Is there a complete gap above band 2 of a tetragonal lattice with space group P4/nnc?

An atom in the infinite continuum has H = −∇² + V with

V = −3 (sin x sin z + sin y sin z) − 2 (sin 2x cos y sin 2z − cos x sin 2y sin 2z).

The coordinates are the phases bᵢ·r of the cell's reciprocal basis, so ∇² = ∂x² + ∂y² + 0.75∂z², with energies in units of ħ²b₁²/2m. Reciprocal vectors G = (h, j, l) have integer entries, and |G|² = h² + j² + 0.75l². Bound Δ = min E₃(k) − max E₂(k), over the whole Brillouin zone of the primitive cell.

Bounds are rounded outwards (lower ones down, upper ones up), and squared distances are rounded up. Percentages and bounds on Δ come from the printed numbers, unless marked “before rounding” or “by slope”.

Term by term V ≥ −(3×2 + 2×2) = −10, and subdividing the cell proves V ≥ v = −6.01. Treated as separate oscillators (uncertified), the wells give Δ ≈ 2.5.

well at (in units of π) | per primitive cell | V | curvatures κ | quanta √(2κ) | lowest level
(1/2, 1/2, 1/2) | 2 | −6.00 | 3.00, 3.00, 4.50 | 2.45, 2.45, 3.00 | −2.05

Symmetry and time reversal leave 1/16 of the zone, a polyhedron with corners Γ = (0, 0, 0), Z = (0, 0, 1/2), X = (1/2, 0, 0), R = (1/2, 0, 1/2), M = (1/2, 1/2, 0) and A = (1/2, 1/2, 1/2), where |k|² ≤ 11/16. Plane waves up to a cutoff give upper bounds. On the rest H(k) ≥ d(G) = (|G| − |k|max)² − 6.01. If every d exceeds −0.4, subtracting Σ V|G⟩⟨G|V/(d + 0.4) over them (Schur) gives a lower matrix, whose levels below −0.4 are lower bounds at every k. Where a coarse search puts the edges, the two matrices give:

G² up to | waves | least d | E₂ at Γ | E₃ at M
3 | 29 | (√4 − 0.829)² − 6.01 ≈ −4.6 | ≤ −1.77, no lower bound | ≤ 0.08, no lower bound
5.75 | 81 | (√6.75 − 0.829)² − 6.01 ≈ −2.9 | ≤ −2.32, no lower bound | ≤ −0.47, no lower bound
9.75 | 147 | (√10 − 0.829)² − 6.01 ≈ −0.6 | ≤ −2.39, no lower bound | ≤ −0.58, no lower bound
14.75 | 277 | (√15.75 − 0.829)² − 6.01 ≈ 3.8 | [−2.4183, −2.4129] | [−0.686, −0.652]
20 | 455 | (√20.75 − 0.829)² − 6.01 ≈ 7.9 | [−2.4156, −2.4141] | [−0.6645, −0.6599]

With 455 waves, the symmetry points and corners show that Δ ≤ −0.65 + 2.42 = 1.77:

k | levels for V = 0 | lower bands, roughly | E₂ | E₃
Γ | 0, 3/4 (×2) | −2.4 | [−2.42, −2.41] | [−0.56, −0.55]
Z | 3/16 (×2), 19/16 (×8) | −2.4 | [−2.43, −2.42] | [−0.51, −0.50]
X | 1/4 (×2), 1 (×4) | −2.4 | [−2.43, −2.42] | [−0.60, −0.58]
R | 7/16 (×4) | −2.4 | [−2.43, −2.42] | [−0.61, −0.59]
M | 1/2 (×4) | −2.4 | [−2.43, −2.42] | [−0.67, −0.65]
A | 11/16 (×8) | −2.4 | [−2.43, −2.41] | [−0.59, −0.58]

In between, use that H(k) − |k|² is affine in k. Cut the domain into eight cells and freeze the two lowest states of each centre. Their top Ritz value is at least E₂ and convex in k, so the corners prove E₂ ≤ −2.28:

corners (worst 6 cells) | top Ritz value there
(1/4, 1/4, 1/4), X, R, A | −2.37, −2.30, −2.35, −2.28
Γ, X, R, (1/4, 1/4, 1/4) | −2.28, −2.35, −2.30, −2.37
(1/4, 1/4, 1/4), X, M, A | −2.37, −2.29, −2.35, −2.30
Γ, Z, R, (1/4, 1/4, 1/4) | −2.29, −2.35, −2.29, −2.37
(1/4, 1/4, 0), X, M, (1/4, 1/4, 1/4) | −2.39, −2.33, −2.33, −2.37
(1/4, 1/4, 1/4), (1/4, 1/4, 1/2), R, A | −2.37, −2.40, −2.34, −2.33

For E₃, cut the domain afresh, and in each cell add to the lower matrix a large multiple of the projector on the centre's two lowest states. That has rank two, so the least eigenvalue μ is still at most E₃. For any point c, μ − |k − c|² is concave in k, so its least value at the corners bounds the whole cell. With rounded entries this gives E₃ ≥ −0.78:

corners (worst 6 cells) | μ there | c | squared distance to c | least difference
Γ, X, R, (1/4, 1/4, 1/4) | −0.66, −0.64, −0.67, −0.63 | (0.26, 0, 0.26) | 0.12, 0.11, 0.11, 0.07 | −0.78
Γ, Z, R, (1/4, 1/4, 1/4) | −0.60, −0.55, −0.72, −0.61 | (0.32, 0, 0.32) | 0.18, 0.13, 0.06, 0.08 | −0.78
(1/4, 1/4, 1/4), X, R, A | −0.64, −0.61, −0.62, −0.69 | (0.5, 0.3, 0.3) | 0.07, 0.16, 0.12, 0.07 | −0.77
(1/4, 1/4, 0), X, M, (1/4, 1/4, 1/4) | −0.63, −0.63, −0.74, −0.61 | (0.5, 0.36, 0) | 0.08, 0.13, 0.02, 0.13 | −0.76
(1/4, 1/4, 1/4), X, M, A | −0.62, −0.63, −0.70, −0.64 | (0.5, 0.32, 0.17) | 0.08, 0.13, 0.06, 0.12 | −0.76
(1/4, 1/4, 1/4), (1/4, 1/4, 1/2), R, A | −0.61, −0.58, −0.64, −0.67 | (0.5, 0.28, 0.5) | 0.12, 0.07, 0.08, 0.05 | −0.73

Conversely, E₂ ≥ −2.4156 at Γ and E₃ ≤ −0.6599 at M, so Δ ≤ 1.7557. The slack is the distance to that, as a share of its size. Now bisect the worst cell repeatedly, each half keeping its parent's bound if that is better. Here the corner values and distances aren't rounded. For comparison, the last column uses only that √(E + 6.01) has slope at most 1 in k, with at least as many cells.

cells | max E₂ ≤ | min E₃ ≥ | Δ ≥ | slack | time | Δ ≥, by slope
3 + 3 | −2.19 | −0.90 | 1.29 | 27% | 0.6 s | −2.12
8 + 8 | −2.28 | −0.78 | 1.50 | 15% | 2.2 s | −1.23
40 + 40 | −2.367 | −0.674 | 1.693 | 3.6% | 11 s | −0.09
200 + 200 | −2.403 | −0.665 | 1.738 | 1.0% | 59 s | 0.80
800 + 200 | −2.4121 | −0.6645 | 1.7476 | 0.46% | 87 s | 1.18

So 1.7476 ≤ Δ ≤ 1.7557, and the gap is complete. Before rounding, the cutoff's uncertainty in the two levels behind the upper bound makes up 75% of this interval. The cells that could still hold the edges are too spread out to locate them. The oscillator estimate is about 1.4 times the gap.

The same proof at other depths gives:

V scaled by | max E₂ | min E₃ | Δ
0.25 | [0.23, 0.25] | [0.43, 0.44] | [0.18, 0.21]
0.5 | [−0.54, −0.53] | [0.22, 0.24] | [0.75, 0.78]
0.75 | [−1.44, −1.43] | [−0.14, −0.12] | [1.29, 1.32]
1 | [−2.4156, −2.4121] | [−0.6645, −0.6599] | [1.7476, 1.7557]